Lowest level of a ridge on a quantum well with 100 meV barriers

In this cross-section the outer rectangles reach to infinity. The inner column is 4 nm wide, and the inner rows, from the top, 3 and 5 nm high.

  1    2    3
  4   [5]   6
 [7]  [8]  [9]
 10   11   12

Brackets mark the well material, with V = 0 and effective mass m = 0.35. Elsewhere V = 100 meV and m = 0.4. Bound the lowest level E of −∇·c∇ + V in the plane, where c = (38.1/m) meV·nm², and its binding energy below the continuum of the quantum wells. Where is the coarse lower bound's slack?

Bounds, including those on the binding energy, are rounded outwards (lower ones down, upper ones up). Gaps and binding energies come from the printed bounds.

In meV and nm, c = 108.9 in the well and 95.25 outside. Motion along any one column or row costs at least that line's one-dimensional lowest level ε.

line | well widths | ε ≥
column 1, 4, 7, 10 | 5 nm | 20.2
column 2, 5, 8, 11 | 8 nm | 10.2
column 3, 6, 9, 12 | 5 nm | 20.2
row 1, 2, 3 | no well | 100
row 4, 5, 6 | 4 nm | 26.9
row 7, 8, 9 | unbounded | 0
row 10, 11, 12 | no well | 100

The outermost lines put the continuum's edge between 20.2098 and 20.2099. With ε as the potential along the other axis, and the smaller c throughout, the adiabatic bound is E ≥ 17.4 by columns and 14.7 by rows. Hard walls around a 5 nm strip give E ≤ 108.9×π²/25 ≤ 43.0, too high to show binding.

Hersch's method gives each shared border its own number p, and adds p∫ψ² over that border to the energy on one side and −p∫ψ² on the other, which changes nothing in total. Each rectangle then separates into intervals with these Robin coefficients at their ends (c∂ψ/∂n + pψ = 0), and E is at least the lowest rectangle's level. The table gives each interval's two coefficients and its ground state, with rounded constants and coordinates measured within the rectangle, and adds up the exact levels, each rounded down.

rectangle | x ends: ground state | y ends: ground state | level ≥
1 | (open, −64): exp(0.672x) | (−60, open): exp(−0.630y) | 100 − 43.1 − 37.8 = 19.1
2 | (64, 64): cos(0.477x − 0.95) | (−98, open): exp(−1.03y) | 100 + 21.6 − 100.9 = 20.7
3 | (−64, open): exp(−0.672x) | (−60, open): exp(−0.630y) | 100 − 43.1 − 37.8 = 19.1
4 | (open, −40): exp(0.420x) | (−78, 60): cosh(0.820(3−y) + 1.0) | 100 − 16.8 − 64.2 = 19.0
5 | (40, 40): cos(0.383x − 0.77) | (−22, 98): sin(0.172(3−y) + 0.19) | 15.9 + 3.2 = 19.1
6 | (−40, open): exp(−0.420x) | (−78, 60): cosh(0.820(3−y) + 1.0) | 100 − 16.8 − 64.2 = 19.0
7 | (open, −12): exp(0.110x) | (88, 78): sin(0.425y + 0.48) | −1.4 + 19.6 = 18.2
8 | (12, 12): cos(0.226x − 0.45) | (88, 22): sin(0.341y + 0.40) | 5.5 + 12.6 = 18.1
9 | (−12, open): exp(−0.110x) | (88, 78): sin(0.425y + 0.48) | −1.4 + 19.6 = 18.2
10 | (open, −6): exp(0.0630x) | (open, −88): exp(0.924y) | 100 − 0.4 − 81.4 = 18.2
11 | (6, 6): cos(0.174x − 0.35) | (open, −88): exp(0.924y) | 100 + 2.8 − 81.4 = 21.4
12 | (−6, open): exp(−0.0630x) | (open, −88): exp(0.924y) | 100 − 0.4 − 81.4 = 18.2

Hence E ≥ 18.1, set by rectangle 8. Subdividing tightens this. Each row below uses the optimal p on its grid for the lower bound, and Rayleigh–Ritz with piecewise biquadratic functions for the upper one. Those end in exponential tails.

parts per inner side | per open side | numbers p | lower | upper | gap/binding | time
1 | 1 | 17 | 18.41 | 19.51 | 83% | 6 ms
2 | 2 | 82 | 18.76 | 18.96 | 15% | 10 ms
4 | 4 | 356 | 18.847 | 18.895 | 3.6% | 40 ms
8 | 8 | 1480 | 18.875 | 18.886 | 0.83% | 0.1 s
16 | 17 | 6484 | 18.8825 | 18.8853 | 0.21% | 0.7 s

It binds by 1.3245 to 1.3274 meV (the table divides by the first), where the adiabatic bound allows 2.9 and the certificate 2.2.

With undivided rectangles, the best p makes all 12 levels equal, and their Lagrange multipliers act as probabilities. On the best trial state the 12 inequalities have a total slack of 18.8853 − 18.41 ≈ 0.48. The shares, uncertified, are:

rectangle | multiplier | trial probability | slack
7, 9 (each) | 29.4% | 29.6% | 10.4%
8 | 28.0% | 29.1% | 18.6%
5 | 7.6% | 5.8% | 9.3%
4, 6 (each) | 1.4% | 1.5% | 25.0%
10, 12 (each) | 1.0% | 1.0% | 0.2%
11 | 0.6% | 0.7% | <0.1%
the other three together | 0.2% | 0.2% | 0.9%